Bosons with three-body repulsion on the square–octagon lattice at fixed chemical potential: moment bootstrap

Each site of the infinite square–octagon lattice (the 4.8.8 tiling, whose squares are joined by link bonds) holds any number of bosons, n = b†b. A site has 2 square bonds and 1 link bond.
H = −Σ_square (b_i†b_j + h.c.) − 0.1 Σ_link (b_i†b_j + h.c.) + (3/2) Σ n_i(n_i − 1) + ½ Σ n_i(n_i − 1)(n_i − 2) − (5/2) Σ n_i.
Bound e, the lowest energy per site over all particle numbers.

Bounds and proved ranges are rounded outwards (lower ends down, upper ends up). Gaps come from the rounded bounds.

For a first lower bound, dropping (b_i − b_j)†(b_i − b_j) ≥ 0 from every bond leaves (3/2)n(n − 1) + ½n(n − 1)(n − 2) − 4.6n on each site. For n = 0, 1, 2, … this convex function starts 0, −4.6, −6.2, −1.8, 11.6, so e ≥ −6.2.

Trial states give the upper bounds −4.148 from a mean-field product with ⟨n⟩ = 1.55 and |⟨b⟩| = 1.10; −4.384 from a product of clusters of 4 sites.

The bootstrap works with the moments of a large periodic lattice's ground state, which stays a ground state when averaged over the space group, complex conjugation and the global phase. Let 1 be a neighbour of site 0 across a square bond and 2 be a neighbour across a link bond, and average over the choices. Then
e = −(5/2)⟨n⟩ + (3/2)⟨b†²b²⟩ + ½⟨b†³b³⟩ − 2⟨b₀†b₁⟩ − 0.1⟨b₀†b₂⟩.
Minimizing this under constraints that the ground state obeys gives a lower bound. For any operators O, the matrix ⟨O†O′⟩ is positive (positivity), and ⟨[H, O]⟩ = 0 (stationarity). As no O can lower the energy, the matrix G(O, O′) = ½⟨O†[H, O′] + O′†[H, O]⟩ is positive too (stability). For example,
G(b, b) = (5/2)⟨n⟩ − 3⟨b†²b²⟩ − (3/2)⟨b†³b³⟩ + 2⟨b₀†b₁⟩ + 0.1⟨b₀†b₂⟩
G(b†, b†) = −5/2 + (7/2)⟨n⟩ + (15/2)⟨b†²b²⟩ + (3/2)⟨b†³b³⟩ − 2⟨b₀†b₁⟩ − 0.1⟨b₀†b₂⟩
G(n, n) = 2⟨b₀†b₁⟩ + 0.1⟨b₀†b₂⟩
G(b², b²) = 2⟨b†²b²⟩ − 9⟨b†³b³⟩ − 3⟨b†⁴b⁴⟩ + 4⟨b₀†²b₀b₁⟩ + 0.2⟨b₀†²b₀b₂⟩
G(b†b², b†b²) = −½⟨b†²b²⟩ − (25/2)⟨b†³b³⟩ − (21/2)⟨b†⁴b⁴⟩ − (3/2)⟨b†⁵b⁵⟩ + 4⟨b₀†²b₀b₁⟩ + 0.2⟨b₀†²b₀b₂⟩ + 2⟨b₀†³b₀²b₁⟩ + 0.1⟨b₀†³b₀²b₂⟩
G(b†², b†²) = −4 + 46⟨n⟩ + 88⟨b†²b²⟩ + 33⟨b†³b³⟩ + 3⟨b†⁴b⁴⟩ − 8⟨b₀†b₁⟩ − 0.4⟨b₀†b₂⟩ − 4⟨b₀†²b₀b₁⟩ − 0.2⟨b₀†²b₀b₂⟩
G(b, b†b²) = −½⟨b†²b²⟩ − 6⟨b†³b³⟩ − (3/2)⟨b†⁴b⁴⟩ + 2⟨b₀†²b₀b₁⟩ + 0.1⟨b₀†²b₀b₂⟩

The first rung is positivity for the operators 1, b₀², b₀³, and b, b† and n on site 0 and its 3 neighbours. Later rungs add stationarity and stability, which grow with the moments in use, and these groups of operators with their adjoints (not counting any that the first rung has):
hops (6 operators): b_i†b_j, n_j on bonds at site 0
far (48 operators): b within four steps
two-step (16 operators): b_i†b_k for two-step paths that contain site 0
cubics (32 operators): b_i, n_i b_i, n_i b_j, b_i†b_j² on the hops' bonds
pairs (13 operators): b_i², b_i b_j there
quartics (19 operators): b_i†²b_i², b_i†²b_i b_j, n_i n_j there
integers: ⟨O†(n₀ − m)(n₀ − m − 1)O′⟩ is positive, for m = 0…3 and O of degree 2 or less
Each dual certificate is checked in interval arithmetic. Its residual is controlled by a priori bounds ⟨b†ᵏbᵏ⟩ ≤ 2.6, 3.9, 4.8, 5.5, … for k = 1, 2, …, which follow from G(bᵏ, bᵏ) ≥ 0.

Each row keeps the earlier constraints. Where there was a choice, the first column shows the gap that each candidate would leave, and the best was taken. Gaps to −4.384 are relative to the size of the best trial state's hopping energy, which is 2.69.
gap if added | added | moments | largest matrix | e ≥ | gap | seconds (other candidates excluded)
– | first rung | 11 | 5 | −6.202 | 68% | 0.02
– | stationarity and stability | 25 | 5 | −6.202 | 68% | 0.03
hops 26%, far 68%, two-step 45%, cubics 11%, pairs 68%, quartics 63%, integers 67% | cubics | 81 | 20 | −4.678 | 11% | 0.04
hops 7.3%, far 9.2%, two-step 7.1%, pairs 11%, quartics 8.4%, integers 11% | two-step | 115 | 21 | −4.574 | 7.1% | 0.06
hops 6.1%, far 6.1%, pairs 6.6%, quartics 6.2%, integers 6.7% | hops | 149 | 27 | −4.548 | 6.1% | 0.09
far 4.9%, pairs 5.9%, quartics 5.5%, integers 5.3% | far | 352 | 44 | −4.517 | 4.9% | 0.3
pairs 4.9%, quartics 4.5%, integers 4.3% | integers | 383 | 44 | −4.500 | 4.3% | 0.5
pairs 4.3%, quartics 3.8% | quartics | 498 | 46 | −4.487 | 3.8% | 0.6
– | pairs | 513 | 46 | −4.483 | 3.7% | 0.7
The last rung has 37 stationarity equations. Its gap is 5.2% without two-step, 4.8% without cubics, 4.5% without hops, 4.3% without integers, 4.3% without quartics, 4.3% without stability, 4.3% without far, 3.8% without pairs and still 3.7% without stationarity.

Some optimal moments of the first and last rungs follow. They are uncertified, and quantities at an optimum use their unrounded values. Extremizing a moment on the last rung, with the energy held below the best trial state's, proves a range for it. A dash marks a first-rung moment that isn't in e.
moment | first rung | last rung | proved range
⟨n⟩ | 2.03 | 1.61 | 1.39 to 1.78
⟨b†²b²⟩ | 2.10 | 1.39 | 0.95 to 1.80
⟨b₀†b₁⟩ | 2.03 | 1.32 | 1.14 to 1.46
⟨b₀†b₂⟩ | 2.03 | 0.93 | −0.30 to 1.34
⟨n₀n₁⟩ | – | 2.42 | 1.77 to 3.02
⟨b†³b³⟩ | 0.00 | 0.37 | 0.15 to 0.72
The density is strictly between 1 and 2, which excludes a Mott insulator of integer filling. In all, −4.483 ≤ e ≤ −4.384. Fitted to the last rung's moments, the operator A ≈ b₀ + 0.53n₀b₀ − 1.05 Σ_square b_j − 0.081 Σ_link b_j + 0.31n₀ Σ_square b_j + 0.02n₀ Σ_link b_j − 0.13 Σ_square n_j b_j − 0.083 Σ_link n_j b_j has ⟨A†A⟩ = 0.0072 before rounding, against 1.6 for its first term alone, so its square is a nearly tight constraint.

With stationarity, stability, cubics, two-step and hops added, at other chemical potentials:
coefficient of Σ n | e ≥ | trial state's e | ⟨n⟩
−1 | −2.39 | −2.26 | 1.02 to 1.49
−7/4 | −3.41 | −3.25 | 1.18 to 1.68
−13/4 | −5.81 | −5.63 | 1.48 to 1.99
−4 | −7.18 | −6.97 | 1.62 to 2.13